Three polarized electrons on a sphere around a monopole

Three polarized electrons move on a continuous sphere of radius R = 5 bohr, pierced evenly by six flux quanta (all Landau levels, no Zeeman term). In units of R and ħ²/mR², and with kinetic momenta π, H = Σ½πᵢ² + ΣV over three pairs, with V = 5/r along the chord r. E is the lowest level with L = 3.

Bounds are rounded outwards (lower ones down, upper ones up). Gaps come from the printed numbers.

Shells l = 3, 4, 5, 6, … have energies 1.5, 5.5, 10.5, 16.5, … This symmetry first occurs in the configuration (3)³, and has 1, 3, 3, 2, 2, 6, 2, … multiplets at kinetic energies 4.5, 8.5, 12.5, 13.5, 16.5, 17.5, 19.5, … So r ≤ 2 gives E ≥ 4.5 + 3 × 2.5 = 12.

In Legendre polynomials 1/r = ΣPₖ and r = 4/3 − (4/5)P₁ − (4/21)P₂ − (4/45)P₃ − (4/77)P₄ − … By exchange symmetry and angular momentum J, that state and the first of some other symmetries have these numbers of pairs.
pair | J | ⟨1/r⟩ = ⟨P₀⟩ + ⟨P₁⟩ + … | ⟨r⟩ | L = 3 | L = 2 | L = 4 | L = 0
(3)², antisymmetric | 1 | 1 − 11/16 + 5/16 − 1/12 + 1/132 + … = 315/572 | 119/65 | 3/14 | 9/7 | 11/14 | 0
(3)², antisymmetric | 3 | 1 − 3/8 − 5/72 + 1/12 − 1/132 + … = 1615/2574 | 1.63968 | 2 | 2/3 | 2/3 | 3
(3)², antisymmetric | 5 | 1 + 3/16 − 25/144 − 1/12 − 17/1452 + … ≈ 0.918327 | 1.22444 | 11/14 | 22/21 | 65/42 | 0
For L = 3, first order is 4.5 + 5 × (0.11801 + 1.25486 + 0.72154), so E ≤ 14.973. Bazley's V ≥ Π(ΠV⁻¹Π)⁻¹Π, with Π projecting on this configuration, puts 1/⟨r⟩ for ⟨1/r⟩, giving 4.5 + 5 × (0.11705 + 1.21975 + 0.64169) ≈ 14.392, but the untouched levels start at 8.5, so only that much is proved.

Projecting V + c on all products under a kinetic cut leaves the others above cut − 3c. For example 1/(V + 11.9) ≈ 0.0617 − 0.0127P₁ − 0.00842P₂ − 0.00603P₃ − … Against Rayleigh–Ritz there, relative to the Coulomb shift 10.1:
cut | multiplets | c | lower | upper | gap | time
12.5 | 4 | 0 | 12.500 | 14.666 | 21% | 20 ms
17.5 | 11 | 0.9 | 14.588 | 14.619 | 0.31% | 30 ms
26.5 | 30 | 3.9 | 14.6000 | 14.6052 | 0.051% | 80 ms
35.5 | 62 | 6.9 | 14.6017 | 14.6040 | 0.023% | 0.27 s
50.5 | 126 | 11.9 | 14.60255 | 14.60346 | 0.0090% | 9.3 s (with set-up for all rows)
At the last cut c = 0 would give 14.60182. Altogether 14.60255 ≤ E ≤ 14.60346. In the trial state's main configurations, the projected (and trial) state has weight 0.942 (0.942) in (3)³, 0.052 (0.052) in (3)²(4) and 0.004 (0.004) in (3)(4)², and its pairs average P₁ ≈ −0.310 (−0.310), P₂ ≈ −0.091 (−0.091) and P₃ ≈ 0.062 (0.062).

The same method encloses those other symmetries' lowest levels.
symmetry | first in | first order | lowest level | against E
L = 2 | (3)³ | 4.5 + 5 × (0.70804 + 0.41829 + 0.96206) ≈ 14.942 | [14.5649, 14.5676] | 0.03495 to 0.03856 below
L = 4 | (3)³ | 4.5 + 5 × (0.43269 + 0.41829 + 1.42122) ≈ 15.861 | [15.2869, 15.2903] | 0.68344 to 0.68775 above
L = 0 | (3)³ | 4.5 + 5 × (1.88228) ≈ 13.911 | [13.86616, 13.86645] | 0.73610 to 0.73730 below